Stretching zero-point energy of propargyl isothiocyanate

Consider the 8 bonds of propargyl isothiocyanate (SMILES C#CCN=C=S), with the dihedral C–C–N–C near 180°, leaving out all other motion: 1 is C–C (1.468 Å, a = 1.79 Å⁻¹); 2 is C–C (1.209 Å, a = 1.88 Å⁻¹); 3 is C–N (1.427 Å, a = 1.97 Å⁻¹); 4 is C–N (1.194 Å, a = 2.09 Å⁻¹); 5 is C–S (1.585 Å, a = 1.94 Å⁻¹); 6 and 7 are C–H (1.106 Å, a = 1.99 Å⁻¹); 8 is C–H (1.074 Å, a = 1.87 Å⁻¹). With Δrᵢ a bond's extension and aᵢ its Morse parameter, let xᵢ = aᵢΔrᵢ ∈ ℝ, pᵢ = −i∂/∂xᵢ and yᵢ = 1 − exp(−xᵢ). Wilson's kinetic matrix and B3LYP/def2-SVP force constants, rounded and without couplings under 0.4%, give symmetric matrices g and f. In cm⁻¹, H = p·gp + y·fy, with

p·gp = 9.002p₁² + 9.93p₂² + 10.12p₃² + 11.39p₄² + 7.272p₅² + 71.8(p₆² + p₇²) + 63.4p₈² − 9.452p₁p₂ − 3.922p₁p₃ − 3.275(p₁p₆ + p₁p₇) − 9.877p₂p₈ − 8.773p₃p₄ − 3.648(p₃p₆ + p₃p₇) − 11.37p₄p₅ − 3.142p₆p₇,
y·fy = 42620y₁² + 123700y₂² + 36650y₃² + 95810y₄² + 48370y₅² + 32100(y₆² + y₇²) + 46210y₈² + 824.6y₁y₂ + 6891y₁y₃ + 2093(y₁y₆ + y₁y₇) − 1312y₂y₈ − 1233y₃y₅ + 2780(y₃y₆ + y₃y₇) + 11190y₄y₅ − 514.7(y₄y₆ + y₄y₇) + 670.1y₆y₇.

Bound its lowest eigenvalue E. All claims are about this model, not about experiment.

Bounds, including any figure marked "at least", are rounded outwards (lower ones down, upper ones up); within lower bounds, ε and d·η/2 are rounded up. The percentages below come from the printed numbers.

Uncoupled, each bond would be a Morse oscillator with energy √(gᵢᵢfᵢᵢ) − gᵢᵢ/4, in all 617.157 + 1105.823 + 606.484 + 1041.794 + 591.264 + 2·1500.200 + 1695.791 = 8658.713. Since |2gᵢⱼpᵢpⱼ| ≤ ε(gᵢᵢpᵢ² + gⱼⱼpⱼ²) for ε = |gᵢⱼ|/√(gᵢᵢgⱼⱼ), and likewise for f, paying for the cross terms leaves the shares (0.164, 0.303, 0.249, −0.034, 0.375, 0.845, 0.845, 0.803) of the gᵢᵢ and (0.848, 0.985, 0.815, 0.907, 0.902, 0.914, 0.914, 0.991) of the fᵢᵢ. With a share that is negative, this way of separating the bonds gives no useful bound.

Completing a square with any vector field F(x) gives p·gp ≥ div F − F·g⁻¹F. Take F = N(y − η) for a matrix N with diagonal d, so that div F = Σdᵢ(1 − yᵢ), and put η = f⁻¹d/2. What remains is a quadratic form, and

E ≥ tr N − d·η/2 whenever f − Nᵀg⁻¹N ⪰ 0.

For N = diag(268.2, 629.3, 277.3, 458.3, 265.5, 1418.9, 1418.9, 1528.4) that matrix has the pivots 30600, 60100, 24800, 45600, 21400, 2890, 2170, 4.89, and E ≥ 6264.8 − 45.76. The choice N = √(gf) makes the matrix vanish. Its trace is half the sum of the harmonic frequencies 709.2, 983.4, 1225.7, 2230.4, 2250.4, 3012.3, 3053.3, 3476.0, which before their rounding is at least 8470.34. It has d = (571.17, 1080.18, 570.19, 990.43, 518.44, 1516.62, 1516.62, 1706.70) and η = (0.00507, 0.00445, 0.00564, 0.00501, 0.00485, 0.0230, 0.0230, 0.0185), whose unrounded values give d·η/2 ≤ 59.92.

From above, take the product of exp(−bᵢ(1 − mᵢ)xᵢ + bᵢyᵢ), with b = (68.81, 111.6, 60.18, 91.72, 81.56, 21.14, 21.14, 27) and means ⟨y⟩ = m = (0.0056, 0.00456, 0.00613, 0.00525, 0.0056, 0.023, 0.023, 0.0186). Its energy is 4299.61 (kinetic) + 4300.05 (variances) + 61.38 (m·fm). Ritz's method multiplies it by polynomials in y. Each distance below is to the best opposite bound, 8410.42 or 8412.0, relative to the anharmonic correction 59.92.

method | bound | distance | time
N diagonal | ≥ 6219.04 | 3660% | 40 ms
N on bonds that meet (28 entries) | ≥ 8280.1 | 220% | 80 ms
N full (64 entries) | ≥ 8410.42 | 2.6% | 50 ms
degree 0 (1 function) | ≤ 8661.1 | 418% | 60 ms
degree 2 (45 functions) | ≤ 8446.0 | 59% | 60 ms
degree 4 (495 functions) | ≤ 8416.6 | 10% | 80 ms
degree 6 (3003 functions) | ≤ 8412.0 | 2.6% | 200 ms

So 8410.42 ≤ E ≤ 8412.0 for propargyl isothiocyanate, and the uncoupled value is too high by at least 240.

Forcing some entries of N to zero, and maximizing its trace again, shows what the 5 kinds of pair with the largest |NᵢⱼNⱼᵢ| are worth; the loss is the fall in the lower bound. Couplings are relative to the geometric mean of the diagonal, and the correlation of the y's is the Ritz state's.

pairs | bonds | in g | in f | correlation | loss
(4,5) | C–N, C–S | −0.625 | 0.082 | −0.381 | 470
(1,2) | C–C, C–C | −0.500 | 0.006 | −0.264 | 430
(3,4) | C–N, C–N | −0.409 | 0 | −0.221 | 320
(2,8) | C–C, C–H | −0.197 | −0.009 | −0.095 | 260
(3,5) | C–N, C–S | 0 | −0.015 | −0.058 | 61

For other masses, recalculate the full N, and the Ritz value at degree 6 with b and m adapted to the new g. A deuteron on bond 6 makes g₆₆ = 38.71 and 8012.2 ≤ E ≤ 8013.9. A deuteron on bond 8 makes g₈₈ = 34.18 and 7953.0 ≤ E ≤ 7954.7. In this model deuterium therefore prefers bond 8 (C–H), by at least 57 cm⁻¹.

Gaps and ratios use the printed bounds unless stated. Intermediate decimals and uncertified values are each rounded from full precision. The final lower bound is that of the full N, kept to eight decimals.